Stretching zero-point energy of methyl hydroperoxide

Consider the 6 bonds of methyl hydroperoxide (SMILES COO), with the dihedral C–O–O–H near 125°, leaving out all other motion: 1 is C–O (1.405 Å, a = 2.02 Å⁻¹); 2 is O–O (1.445 Å, a = 1.94 Å⁻¹); 3 is C–H (1.106 Å, a = 1.96 Å⁻¹); 4 is C–H (1.101 Å, a = 1.92 Å⁻¹); 5 is C–H (1.105 Å, a = 1.96 Å⁻¹); 6 is O–H (0.971 Å, a = 2.35 Å⁻¹). With Δrᵢ a bond's extension and aᵢ its Morse parameter, let xᵢ = aᵢΔrᵢ ∈ ℝ, pᵢ = −i∂/∂xᵢ and yᵢ = 1 − exp(−xᵢ). Wilson's kinetic matrix and B3LYP/def2-SVP force constants, rounded and without couplings under 0.4%, give symmetric matrices g and f. In cm⁻¹, H = p·gp + y·fy, with

p·gp = 10p₁² + 7.93p₂² + 69.7(p₃² + p₅²) + 66.8p₄² + 98.2p₆² − 2.3p₁p₂ − 4.2p₁p₃ − 2.8p₁p₄ − 4.1p₁p₅ − 1.7p₂p₆ − 3.5(p₃p₄ + p₃p₅ + p₄p₅),
y·fy = 33700(y₁² + y₅²) + 30700y₂² + 33400y₃² + 36400y₄² + 36200y₆² + 3300(y₁y₂ + y₁y₃) + 1900y₁y₄ + 3200y₁y₅ + 320(y₂y₃ + y₄y₅) − 590y₂y₄ − 740y₂y₆ + 280y₃y₄ + 610y₃y₅.

Bound its lowest eigenvalue E. All claims are about this model, not about experiment.

Bounds, including any figure marked "at least", are rounded outwards (lower ones down, upper ones up); within lower bounds, ε and d·η/2 are rounded up, and the bonds' energies down. The percentages below come from the printed numbers.

Uncoupled, each bond would be a Morse oscillator with energy √(gᵢᵢfᵢᵢ) − gᵢᵢ/4, in all 578.017 + 491.425 + 1508.347 + 1542.633 + 1515.184 + 1860.878 = 7496.484. Since |2gᵢⱼpᵢpⱼ| ≤ ε(gᵢᵢpᵢ² + gⱼⱼpⱼ²) for ε = |gᵢⱼ|/√(gᵢᵢgⱼⱼ), and likewise for f, paying for the cross terms leaves the shares (0.657, 0.839, 0.868, 0.893, 0.87, 0.969) of the gᵢᵢ and (0.822, 0.922, 0.93, 0.953, 0.937, 0.988) of the fᵢᵢ. So E ≥ 424.96 + 432.29 + 1355.72 + 1423.59 + 1368.6 + 1821.01 = 6826.17, and with one quantum in bond 1 the next level is at least 7666.26.

Completing a square with any vector field F(x) gives p·gp ≥ div F − F·g⁻¹F. Take F = N(y − η) for a matrix N with diagonal d, so that div F = Σdᵢ(1 − yᵢ), and put η = f⁻¹d/2. What remains is a quadratic form, and

E ≥ tr N − d·η/2 whenever f − Nᵀg⁻¹N ⪰ 0.

For N = diag(510.7, 441.3, 1471.1, 1500.4, 1476.6, 1864.7) that matrix has the pivots 6730, 5250, 1970, 1800, 465, 2.33, and E ≥ 7264.8 − 73.76. The choice N = √(gf) makes the matrix vanish. Its trace is half the sum of the harmonic frequencies 971.5, 1157.0, 3004.2, 3082.9, 3139.1, 3771.4, which before their rounding is at least 7563.045. It has d = (572.43, 490.97, 1524.39, 1558.57, 1531.27, 1885.41) and η = (0.00536, 0.00811, 0.0222, 0.0212, 0.0222, 0.0261), whose unrounded values give d·η/2 ≤ 78.546.

From above, take the product of exp(−bᵢ(1 − mᵢ)xᵢ + bᵢyᵢ), with b = (58.05, 62.22, 21.89, 23.34, 21.99, 19.2) and means ⟨y⟩ = m = (0.00548, 0.00814, 0.0222, 0.0212, 0.0222, 0.0261). Its energy is 3709.77 (kinetic) + 3709.94 (variances) + 78.68 (m·fm). Ritz's method multiplies it by polynomials in y. Each distance below is to the best opposite bound, 7484.5541 or 7484.5584, relative to the anharmonic correction 78.546.

method | bound | distance | time
N diagonal | ≥ 7191.04 | 374% | 30 ms
N on bonds that meet (22 entries) | ≥ 7476.1 | 11% | 30 ms
N full (36 entries) | ≥ 7484.499 | 0.076% | 20 ms
degree 0 (1 function) | ≤ 7498.4 | 18% | 50 ms
degree 2 (28 functions) | ≤ 7484.85 | 0.38% | 50 ms
degree 4 (210 functions) | ≤ 7484.5631 | 0.011% | 80 ms
degree 6 (924 functions) | ≤ 7484.5584 | 0.0055% | 70 ms

Temple's inequality, with the variance 0.7673 at degree 6 and the next level's bound 7666.26, gives E ≥ 7484.5541. That beats the full N. So 7484.5541 ≤ E ≤ 7484.5584 for methyl hydroperoxide, and the uncoupled value is too high by at least 11.

Forcing some entries of N to zero, and maximizing its trace again, shows what the 5 kinds of pair with the largest |NᵢⱼNⱼᵢ| are worth; the loss is the fall in the lower bound. Couplings are relative to the geometric mean of the diagonal, and the correlation of the y's is the Ritz state's.

pairs | bonds | in g | in f | correlation | loss
(1,3) | C–O, C–H | −0.080 | 0.049 | −0.058 | 27
(1,5) | C–O, C–H | −0.078 | 0.047 | −0.056 | 27
(1,2) | C–O, O–O | −0.129 | 0.051 | −0.090 | 40
(2,6) | O–O, O–H | −0.030 | −0.011 | −0.008 | 37
(3,4) | C–H, C–H | −0.026 | 0.004 | −0.014 | 33

For other masses, recalculate the full N, and the Ritz value at degree 6 with b and m adapted to the new g. A deuteron on bond 3 makes g₃₃ = 37.6 and 7085.457 ≤ E ≤ 7085.522. A deuteron on bond 4 makes g₄₄ = 35.99 and 7076.362 ≤ E ≤ 7076.424. A deuteron on bond 5 makes g₅₅ = 37.6 and 7083.717 ≤ E ≤ 7083.782. A deuteron on bond 6 makes g₆₆ = 52.05 and 6983.218 ≤ E ≤ 6983.277. In this model deuterium therefore prefers bond 6 (O–H), by at least 93 cm⁻¹.

Gaps and ratios use the printed bounds unless stated. Intermediate decimals and uncertified values are each rounded from full precision. The final lower bound is from Temple's inequality.